Casimir bounds for Mn₁₀ as a polyhedron of 4 triangles and 4 pentagons

All 10 sites are Mn³⁺ (s = 2). H = Σ J Sᵢ·Sⱼ over 16 bonds (model values, cm⁻¹):
J = 6 on 1–2, 1–8, 2–4, 3–4, 3–9, 4–5, 4–6, 5–10, 6–7, 7–8, 8–9, 8–10
J = −4 on 1–7, 2–3, 5–6, 9–10
Bound E₀, the lowest of its 9,765,625 energies, by splitting H into solvable pieces.

Bounds are rounded outwards (lower ones down, upper ones up). Gaps, the slack and its shares come from the printed numbers.

If H is a sum of pieces, E₀ is at least the sum of their lowest eigenvalues. S(A) sums the spins on the sites A, so S(A)² = Σ s(s+1) + 2Σ Sᵢ·Sⱼ. Two such spins of sizes a and b, coupled to c (written a ⊗ b → c), have S(A)·S(B) = [c(c+1) − a(a+1) − b(b+1)]/2. Images are under the 8 symmetries generated by (1 2)(3 7)(4 8)(5 10)(6 9) and (1 3 10 6)(2 9 5 7)(4 8).

Minimizing each bond, E₀ ≥ −12×6×2×(2 + 1) − 4×4×2×2 = −496. That would need S₄·S(2,3,5,6) = −4×6 = −24, below its minimum −18.

A star is a site with some of its neighbours. A linear program shares the couplings among stars:
  3 S₄·S(2,3,5,6) ≥ −3×2×(8 + 1) = −54; likewise S₈·S(1,7,9,10)
  3 S₁·S(2,8) ≥ −3×2×(4 + 1) = −30 [8 images]
  −4 S₁·S₇ ≥ −4×2×2 = −16; likewise S₂·S₃, S₅·S₆ and S₉·S₁₀
Pairs in several pieces get their full J: 2×3 = 6 on 1–2, 1–8 (and pairs equivalent by symmetry). So E₀ ≥ −2×54 − 8×30 − 4×16 = −412. Triangles such as S(1,7,8)² gain nothing.

Any state's mean energy bounds E₀ from above. A collinear state with 2, 3, 5, 6, 8 down satisfies every bond and gives −12×24 − 4×16 = −352. In a coupled state Sᵢ acts as gᵢS(A) (projection theorem), with g = 1 at first. Joining A to B adds the energy K times the product S(A)·S(B), where K = Σ J gᵢgⱼ over the bonds between them:
  Align S(1,7,9,10) to 8: g = 1/4, inner bonds −2×4×4 = −32.
  Align S(2,3,5,6) to 8: g = 1/4, inner bonds −2×4×4 = −32.
  S(1,7,9,10) with S₈, 8 ⊗ 2 → 6: product (42 − 72 − 6)/2 = −18, K = 4×6×(1/4) = 6, energy −108; g scales by (72 − 18)/42 = 9/7 and −2/7.
  S(1,7,8,9,10) with S₄, 6 ⊗ 2 → 8: product (72 − 42 − 6)/2 = 12, K = 0, energy 0; g scales by (42 + 12)/72 = 3/4 and 1/4.
  S(1,4,7,8,9,10) with S(2,3,5,6), 8 ⊗ 8 → 0: product (0 − 72 − 72)/2 = −72, K = 4×6×(27/112)×(1/4) + 4×6×(1/4)×(1/4) = 165/56, energy −1485/7.
So E₀ ≤ −2×32 − 108 − 1485/7 = −2689/7, with S = 0.

method | certified E₀ | relative gap to −391.62
16 bonds | ≥ −496.00 | 27%
+ 54 stars | ≥ −412.00 | 5.2%
+ 4 triangles | ≥ −412.00 | 5.2%
+ mixtures of S(A)², S(B)², S(A)·S(B) (0.1 s) | ≥ −412.00 | 5.2%
SDP, ⟨O†O⟩ ≥ 0 for O linear in the spins (9 moments, <0.1 s) | ≥ −528.01 | 35%
SDP, O quadratic (161 moments, 0.1 s) | ≥ −392.21 | 0.15%
collinear | ≤ −352.00 | 10%
coupled | ≤ −384.14 | 1.9%
matrix-product state (80 multiplets kept, S = 0, 1 s) | ≤ −391.62 | 0

Uncertified ⟨Sᵢ·Sⱼ⟩, averaged over images, in the matrix-product state (coupled state in brackets): −4.87 (−4.34) on 1–2, 3.86 (4.00) on 1–7, −4.44 (−4.50) on 1–8. The last split's slack, −391.62 + 412 = 20.38, divides among its pieces by how far their means in that state (from unrounded correlations) exceed their minima:
piece | mean | minimum | share with images
3 S₁·S(2,8) | −27.93 | −30 | 81%
−4 S₁·S₇ | −15.42 | −16 | 11%
3 S₄·S(2,3,5,6) | −53.25 | −54 | 7%
Rounding makes the shares total 99%.